CH₃⁸⁺ as a triangle with a tail, lowest π state: a two-sided bound from Temple's inequality, with the next level bounded by Sturmians

An electron moves around these fixed nuclei, with positions (x, y, z) in bohr:
  1: charge 6 at (0.001, 0, 0)
  2: charge 1 at (−0.345, 0.2, 0)
  3: charge 1 at (−0.345, −0.2, 0)
  4: charge 1 at (0.41, 0, 0)
E is the lowest level that is odd in z. In atomic units, without the constant repulsion between the nuclei, H = −∇²/2 + V, where V is the sum over the nuclei of −(charge)/(distance from the nucleus). The lowest such state is χ = z times a positive function, as it has no nodes beyond those that its symmetry forces. Since ∇²χ = 0, ∇²(χf) = χΔf, where Δf = ∇²f + 2∇χ·∇f/χ.
A variational calculation with many Gaussians gives E ≈ −8.774 (computed). It guides the search, but the proof does not rely on it. The task is to bound E from both sides, without a basis set. Proved bounds are rounded outwards at each step, and the window comes from the printed bounds.

Let E₁ be the next level among states that are odd in z and even in y, as the lowest one is. On these states (H − E)(H − E₁) ≥ 0, as no level lies between. For a trial state with mean ⟨H⟩ < E₁ and variance σ² = ⟨H²⟩ − ⟨H⟩², that gives
  ⟨H⟩ − σ²/(E₁ − ⟨H⟩) ≤ E ≤ ⟨H⟩ (Temple's inequality).
E₁ may be replaced by a proved lower bound that is still above ⟨H⟩, but not by a variational estimate, which is too high. So first bound E₁ from below.

Let T = (k² − ∇²)/2. By the Birman–Schwinger principle, H has as many levels below −k²/2 as −kT⁻¹V has eigenvalues above k. For one nucleus of charge Z, that operator's eigenvalues are Z/n, and its eigenfunctions are the Sturmians of shell n, which are hydrogen-like orbitals that all have the exponent k. Keep the shells n ≤ N on each nucleus, and raise its other eigenvalues to Z/(N + 1). In the inner product ⟨f|T|g⟩, that gives
  −kT⁻¹V ≤ C + F,
where the number C is the sum of Z/(N + 1) over the nuclei, and F is the sum of Z(1/n − 1/(N + 1)) times the projection on each shell that is kept. F has finite rank, so its eigenvalues are those of a small matrix of the Sturmians' overlaps. These are polynomials times exponentials, such as (1 + kR) exp(−kR) for two 1s Sturmians a distance R apart. If C plus F's second largest eigenvalue on these states is at most k, then E₁ ≥ −k²/2. Each step tries one more shell on each group of nuclei, up to N = 3, and keeps the best if it gains enough. Here are the smallest such k, rounded up, as shells are added, where N is listed for the groups of nuclei {1}, {2, 3} and {4}:
  N | size of the matrix | C | k | F's two largest eigenvalues | −k²/2, rounded down
  2, 2, 2 | 3 | 3.000 | 3.12 | 1.325, 0.111 | −4.9
One more step, not shown, raises the bound by less than 5% of its distance from the computed E, so it is not kept. At k = 3.12, the condition was verified in interval arithmetic, which proves E₁ ≥ −4.9.

Terms that are alike share a coefficient, and are written as sums:
  Σ is over all the nuclei
  Σ_A is over nucleus 1
  Σ_B is over nuclei 2 and 3
  Σ_C is over nucleus 4
  Σ_K is over the pairs (1, 2) and (1, 3), 0.40 apart
  Σ_L is over the pair (1, 4), 0.41 apart
  Σ_M is over the pair (2, 3), 0.40 apart
Inside a sum, a is the electron's distance from the first nucleus and b from the second. So |∇a| = 1 and Δa = 4/a, and c = ∇a·∇b is the cosine of the angle between the directions to the two nuclei. Also r² = x² + y² + z².

Now take ψ = χP, with P a combination of Slater-like functions, so that Hψ = χ(VP − ΔP/2). The variance is the mean square of Hψ/ψ − ⟨H⟩, the deviation of the local energy. The tables of regions show where that is large, but do not steer the search. Each round scans a fixed list of functions, with exponents and constants sized from the variational calculation, skipping any that are nearly combinations of those in use. Of the candidates that do not raise ⟨H⟩ too far, it keeps the one that gives the least σ². The others shown are sampled afterwards, favouring a low σ² or ⟨H⟩ but leaving out near-ties with the one kept. These rounds are only computed, and the last state is then treated rigorously.

Using the computed E, draw an exponent at random near 0.9√(−2E), and round it. Start with equal orbitals on all the nuclei, P = Σ(exp(−3.8a)).
Then ⟨H⟩ ≈ −8.3 and σ² ≈ 9.2. Temple's correction is about 9.2/3.4 ≈ 2.7.

Round 1. The variance comes from these regions:
  region | probability | share of σ² | mean deviation there
  within 0.1 of nucleus 1 | under 0.5% | 2% | −22
  within 0.1 of nucleus 2 or 3 | under 0.5% | 8% | 35
  within 0.1 of nucleus 4 | under 0.5% | 5% | 44
  in between | 90% | 85% | within ±0.05
  over 1 from every nucleus | 10% | under 0.5% | 0.24
Some of the candidates have these Laplacians:
  f = Σ_L(exp(−3.8a)/(2 + b)), Δf = Σ_L((−15.2/(a(2 + b)) + 14.44/(2 + b) − 4/(b(2 + b)²) + 7.6c/(2 + b)² + 2/(2 + b)³) exp(−3.8a)).
  f = Σ_K(exp(−3.04a − 0.76b)), Δf = Σ_K((−12.16/a − 3.04/b + 0.5776(17 + 8c)) exp(−3.04a − 0.76b)).
  f = Σ_K(exp(−3.8b)/(0.5 + a)), Δf = Σ_K((−15.2/(b(0.5 + a)) + 14.44/(0.5 + a) − 4/(a(0.5 + a)²) + 7.6c/(0.5 + a)² + 2/(0.5 + a)³) exp(−3.8b)).
  f = Σ_A(exp(−3.8a)), Δf = Σ_A((14.44 − 15.2/a) exp(−3.8a)).
  f = Σ_B(exp(−3.8a)/(0.5 + a)), Δf = Σ_B((−15.2/(a(0.5 + a)) + 14.44/(0.5 + a) − 4/(a(0.5 + a)²) + 7.6/(0.5 + a)² + 2/(0.5 + a)³) exp(−3.8a)).
  f = Σ_C(exp(−6a)), Δf = Σ_C((36 − 24/a) exp(−6a)).
With the coefficients that minimize σ² for each of the 90 candidates, the results include:
  function | its coefficient | ⟨H⟩ | σ²
  Σ_L(exp(−3.8a)/(2 + b)) | 21 | −8.732 | 1.02
  Σ_K(exp(−3.04a − 0.76b)) | 28 | −8.735 | 0.319
  Σ_K(exp(−3.8b)/(0.5 + a)) | −0.35 | −8.296 | 8.51
  Σ_A(exp(−3.8a)) | 11 | −8.753 | 0.417
  Σ_B(exp(−3.8a)/(0.5 + a)) | −0.36 | −8.375 | 6.34
  Σ_C(exp(−6a)) | −0.76 | −8.326 | 7.25
Keep Σ_K(exp(−3.04a − 0.76b)). Rounded, P = Σ(exp(−3.8a)) + 30 Σ_K(exp(−3.04a − 0.76b)).
Then ⟨H⟩ ≈ −8.736 and σ² ≈ 0.32. Temple's correction is about 0.32/3.8 ≈ 0.084.

Round 2. The variance comes from these regions:
  region | probability | share of σ² | mean deviation there
  within 0.1 of nucleus 2 or 3 | under 0.5% | 1% | 2.2
  within 0.1 of nucleus 4 | under 0.5% | 1% | −6
  over 1 from every nucleus | 9% | 9% | 0.6
  elsewhere | 91% | 89% | −0.1
Some of the candidates have these Laplacians:
  f = Σ_L(exp(−0.76a − 3.04b)), Δf = Σ_L((−3.04/a − 12.16/b + 0.5776(17 + 8c)) exp(−0.76a − 3.04b)).
  f = Σ_C(a² exp(−10a)), Δf = Σ_C((10 − 80a + 100a²) exp(−10a)).
  f = Σ_M(exp(−3a − 3b)), Δf = Σ_M((−12/a − 12/b + 18 + 18c) exp(−3a − 3b)).
  f = Σ_L(exp(−3a − 3b)), Δf = Σ_L((−12/a − 12/b + 18 + 18c) exp(−3a − 3b)).
  f = Σ_L(b exp(−3.8a)), Δf = Σ_L((4/b − 15.2b/a + 14.44b − 7.6c) exp(−3.8a)).
With the coefficients that minimize σ² for each of the 89 candidates, the results include:
  function | its coefficient | ⟨H⟩ | σ²
  Σ_L(exp(−0.76a − 3.04b)) | −9.6 | −8.754 | 0.186
  Σ_C(a² exp(−10a)) | 130 | −8.745 | 0.275
  Σ_M(exp(−3a − 3b)) | −2.6 | −8.737 | 0.289
  Σ_L(exp(−3a − 3b)) | 59 | −8.760 | 0.112
  Σ_L(b exp(−3.8a)) | −25 | −8.766 | 0.0912
Keep Σ_L(b exp(−3.8a)). Rounded, P = Σ(exp(−3.8a)) + 55 Σ_K(exp(−3.04a − 0.76b)) − 25 Σ_L(b exp(−3.8a)).
Then ⟨H⟩ ≈ −8.766 and σ² ≈ 0.091. Temple's correction is about 0.091/3.9 ≈ 0.023.
One more round finds a smaller σ², but it is below the search's preset floor on σ², so that state is not kept, and the search stops.

For the last state kept, integration with interval arithmetic on boxes, with separate bounds at the nuclei and far away, gives −8.7675 ≤ ⟨H⟩ ≤ −8.7636 and σ² ≤ 0.0922. Temple's correction is at most 0.0922/3.86 ≤ 0.0239, which proves −8.7914 ≤ E ≤ −8.7636, a window of 0.028.